Free energy of the lattice gas with at most two particles to a bond on the square lattice with second neighbours

The infinite square lattice with second neighbours has a site at each integer (x,y). Sites that differ by (1,0) or (0,1) share a bond of type 1, and those that differ by (1,−1) or (1,1) share a bond of type 2. Each site holds n = 0 to 2 particles, and cᵢⱼ is 1 if nᵢ + nⱼ > 2 and otherwise 0. The Boltzmann weight has a factor (1 − cᵢⱼ) for each bond of type 1 and (5/2)^cᵢⱼ for each bond of type 2. Bound κ = lim Z^(1/N), where Z sums these weights on a rectangle of N sites with free boundaries. The free energy per site is −kT ln κ.

Bounds are rounded outwards (lower ones down, upper ones up), and the gaps between them come from the printed numbers.

Let λₙ and μₙ be the growth factors of Z per row on an open strip and on a cylinder, with rows of n sites. Building Z column by column instead uses a matrix S that is symmetric, because the weights are mirror symmetric. Rayleigh's principle for S, with half of a strip as trial vector, gives κ^(n−m) ≥ λₙ/λₘ for odd m < n, and tr Sⁿ gives κⁿ ≤ μₙ for even n (Calkin–Wilf).

Each growth factor is the top eigenvalue of a transfer matrix T. Rows equivalent under spatial symmetry form one class. Entry (i, j) sums the weights of all rows of class j that can follow one of class i. Rows that are forbidden, or that nothing can follow, are left out.

Strip of 1, on 0, 1, 2: T = [1 1 1; 1 1 0; 1 0 0] has the characteristic factor x³ − 2x² − x + 1, so λ₁ ≈ 2.2470.
Strip of 2, on 00, 01, 02, 11: 2T = [2 4 4 2; 2 4 5 2; 2 5 5 0; 2 4 0 2] has the characteristic factor x³ − 13x² + 7x + 68, so λ₂ ≈ 5.9681.
Cylinder of 2, joined both ways round, on 00, 01, 02, 11: 4T = [4 8 8 4; 4 8 25 4; 4 25 25 0; 4 8 0 4] has the characteristic factor x³ − 41x² − 257x + 3784, so μ₂ ≈ 11.212.
Strip of 3, on 000, 001, 002, 010, 011, 020, 101, 102, 111, 202: 4T = [4 8 8 4 8 4 4 8 4 4; 4 8 4 4 8 10 4 4 4 0; 4 4 4 10 10 10 0 0 0 0; 4 8 20 4 8 0 4 20 4 25; 4 8 10 4 8 0 4 10 4 0; 4 20 20 0 0 0 25 50 0 25; 4 8 0 4 8 25 4 0 4 0; 4 4 0 10 10 25 0 0 0 0; 4 8 0 4 8 0 4 0 4 0; 4 0 0 25 0 25 0 0 0 0] maps (17, 17, 16, 30, 14, 47, 25, 25, 8, 28) to (1196, 1202, 1110, 2088, 978, 3303, 1743, 1751, 568, 1993), so 1110/16 ≤ 4λ₃ ≤ 1993/28. Numerically, λ₃ ≈ 17.542.
Cylinder of 3, on 000, 001, 002, 011, 111: 4T = [4 12 12 12 4; 4 12 20 12 4; 4 20 20 25 0; 4 12 25 12 4; 4 12 0 12 4] has the characteristic factor x³ − 52x² − 433x + 5524, so μ₃ ≈ 14.459.
Strip of 4, on 0000, 0001, 0002, 0010, 0011, 0020, 0101, 0102, 0110, 0111, 0201, 0202, 1001, 1002, 1011, 1102, 1111, 2002: 8T = [8 16 16 16 16 16 16 16 8 16 16 16 8 16 16 16 8 8; 8 16 8 16 16 28 16 8 8 16 28 20 8 8 16 8 8 0; 8 8 8 28 8 28 20 20 20 20 20 20 0 0 0 0 0 0; 8 16 28 16 16 20 16 28 8 16 20 50 8 28 16 28 8 20; 8 16 8 16 16 20 16 8 8 16 20 0 8 8 16 8 8 0; 8 28 28 20 20 20 50 50 0 0 50 50 20 40 50 50 0 20; 8 16 20 16 16 50 16 20 8 16 50 125 8 20 16 20 8 0; 8 8 20 28 8 50 20 50 20 20 50 125 0 0 0 0 0 0; 8 16 40 16 16 0 16 40 8 16 0 0 8 40 16 40 8 50; 8 16 20 16 16 0 16 20 8 16 0 0 8 20 16 20 8 0; 8 28 20 20 20 50 50 50 0 0 125 125 20 20 50 50 0 0; 8 20 20 50 0 50 125 125 0 0 125 125 0 0 0 0 0 0; 8 16 0 16 16 40 16 0 8 16 40 0 8 0 16 0 8 0; 8 8 0 28 8 40 20 0 20 20 20 0 0 0 0 0 0 0; 8 16 0 16 16 50 16 0 8 16 50 0 8 0 16 0 8 0; 8 8 0 28 8 50 20 0 20 20 50 0 0 0 0 0 0 0; 8 16 0 16 16 0 16 0 8 16 0 0 8 0 16 0 8 0; 8 0 0 40 0 40 0 0 50 0 0 0 0 0 0 0 0 0] maps (56, 62, 60, 90, 43, 137, 154, 161, 53, 35, 228, 267, 54, 43, 62, 62, 20, 28) to (24152, 26768, 26084, 38938, 18508, 59324, 66745, 69523, 23040, 15120, 98659, 115488, 23200, 18688, 26850, 26898, 8600, 12178), so 23200/54 ≤ 8λ₄ ≤ 12178/28. Numerically, λ₄ ≈ 54.084.
Cylinder of 4, on 0000, 0001, 0002, 0011, 0101, 0102, 0111, 0202, 1111: 16T = [16 64 64 64 32 64 64 32 16; 16 64 96 64 32 96 64 100 16; 16 96 96 80 100 200 100 100 0; 16 64 80 64 32 80 64 0 16; 16 64 200 64 32 200 64 625 16; 16 96 200 80 100 500 100 625 0; 16 64 100 64 32 100 64 0 16; 16 200 200 0 625 1250 0 625 0; 16 64 0 64 32 0 64 0 16] maps (7, 13, 19, 6, 50, 64, 7, 107, 2) to (12144, 22076, 32864, 10048, 86883, 110215, 11708, 184637, 3408), so 11708/7 ≤ 16μ₄ ≤ 86883/50. Numerically, μ₄ ≈ 107.82.

Each eigenvalue lies between a Rayleigh quotient and the largest ratio (Tv)ᵢ/vᵢ of a positive vector (Collatz–Wielandt), and what follows uses those enclosures unrounded, or the exact values. The table takes the best m, and gives the least gap so far in ln κ over the estimated entropy, Δ ≈ 0.34 per site.
n | m | κ ≥ | κ ≤ | gap/Δ | time
2 | 1 | 2.6560 | 3.3485 | 68% | <0.01 s
3 | 1 | 2.7940 | – | 53% | <0.01 s
4 | 3 | 3.0831 | 3.2224 | 13% | <0.01 s
5 | 3 | 3.1198 | – | 9.5% | <0.01 s
6 | 5 | 3.1894 | 3.2158 | 2.4% | 0.01 s
7 | 5 | 3.1968 | – | 1.7% | <0.01 s
8 | 7 | 3.2104 | 3.2152 | 0.44% | 0.09 s
9 | 7 | 3.2117 | – | 0.32% | 0.09 s
10 | 9 | 3.21427 | 3.21512 | 0.078% | 1 s
11 | 9 | 3.21451 | – | 0.056% | 1 s
12 | 11 | 3.21495 | 3.21511 | 0.015% | 13 s

Parity matters here: μ₃^(1/3) = 2.436 is below κ.

Altogether 1.167811 ≤ ln κ ≤ 1.167862. With all weights raised to the powers 1 ∓ 0.02, μ₁₂ gives κ ≤ 3.16217 and κ ≤ 3.26923. As ln κ is convex in that power, chords to κ ≥ 3.21495 bound its slope, the mean log weight per site: 0.8276 ≤ ⟨ln w⟩ ≤ 0.8372. So the entropy has 0.3306 ≤ ln κ − ⟨ln w⟩ ≤ 0.3403.